23 electrons in a three-dimensional parabolic dot

N = 23 electrons have H = Σ½(pᵢ² + rᵢ²) + ΣV(rᵢⱼ) on ℝ³, in oscillator units, with V = 2/r for each of 253 pair distances r. This is Hooke's atom with ω = 1/4 in atomic units. E is the ground-state energy.

Bounds are rounded outwards (lower ones down, upper ones up). Gaps come from the printed numbers.

Filling shells gives 2 × 1.5 + 6 × 2.5 + 12 × 3.5 + 3 × 4.5 = 73.5 for V = 0, of which 72 is internal. Keeping fractions x of the internal kinetic energy and y of the trap leaves 72√(xy).

Tangent: convexity in r² gives 1/r ≥ 3/(2 × 3.85) − r²/(2 × 3.85³). Over 253 pairs that uses 23 × 2/3.85³ = 0.80608 of the trap, so E ≥ 1.5 + 72√0.19392 + 759/3.85, at least 230.34.

Pairs: give them 0.4 of the kinetic energy and 0.89 of the trap, as 0.8p²/23 + 0.89r²/46 + 2/r each. Its levels are certified to be at least 0.8508 if even and 0.8559 if odd, and the Young diagram [2¹¹,1] allows the most even pairs, (253 − 110)/2 = 71.5. So E ≥ 1.5 + 72√(0.6 × 0.11) + 71.5 × 0.8508 + 181.5 × 0.8559 ≥ 236.17. Giving them everything, as Hall and Post do, yields 235.23.

Onsager: centre a countercharge 23 on the centre of mass, ρ = 0, filling a ball of radius 3.8. Its potential is at least 34.5(1 − ρ²/43.32)/3.8, and its self-energy is 317.4/3.8. Spreading each electron in a ball of radius 3.8/∛23 costs at most 0.9∛23/3.8. As field energy is positive, ΣV + 0.83831 × ½Σρᵢ² ≥ 2 × (125.289 − 15.492) up to rounding, so E ≥ 1.5 + 72√0.16169 + 219.594, at least 250.04.

From above, average the C(20, 3) determinants of least quanta at internal frequency Ω. By relative quanta q, with 1/r in units of √(Ω/2π):
q | pairs | ⟨1/r⟩ | product
0 | 16253/608 | 2 | 53.464
1 | 66897/608 | 4/3 | 146.704
2 | 10293/304 | 7/6 | 39.502
3 | 19935/304 | 1 | 65.576
4 | 6165/608 | 11/12 | 9.295
5 | 3969/608 | 5/6 | 5.440
6 | 21/152 | 25/32 | 0.108
The sum is 320.089, so the energy is 1.5 + 36(Ω + 1/Ω) + 255.394√Ω, and Ω = 0.39 gives E ≤ 267.35.

Relative to the shift 267.35 − 73.5, the gaps are 19% for the tangent, 16% for pairs and 8.9% for Onsager, so 250.04 ≤ E ≤ 267.35.

For other N:
N | free | tangent point | tangent bound | radius | Onsager | Ω | upper
11 | 28.5 | 3.15 | 68.57 | 3.1 | 71.36 | 0.49 | 78.38
22 | 69 | 3.8 | 213.91 | 3.75 | 231.70 | 0.39 | 248.03
24 | 78 | 3.9 | 247.22 | 3.85 | 268.92 | 0.38 | 287.17
46 | 183 | 4.75 | 723.47 | 4.7 | 810.00 | 0.31 | 849.31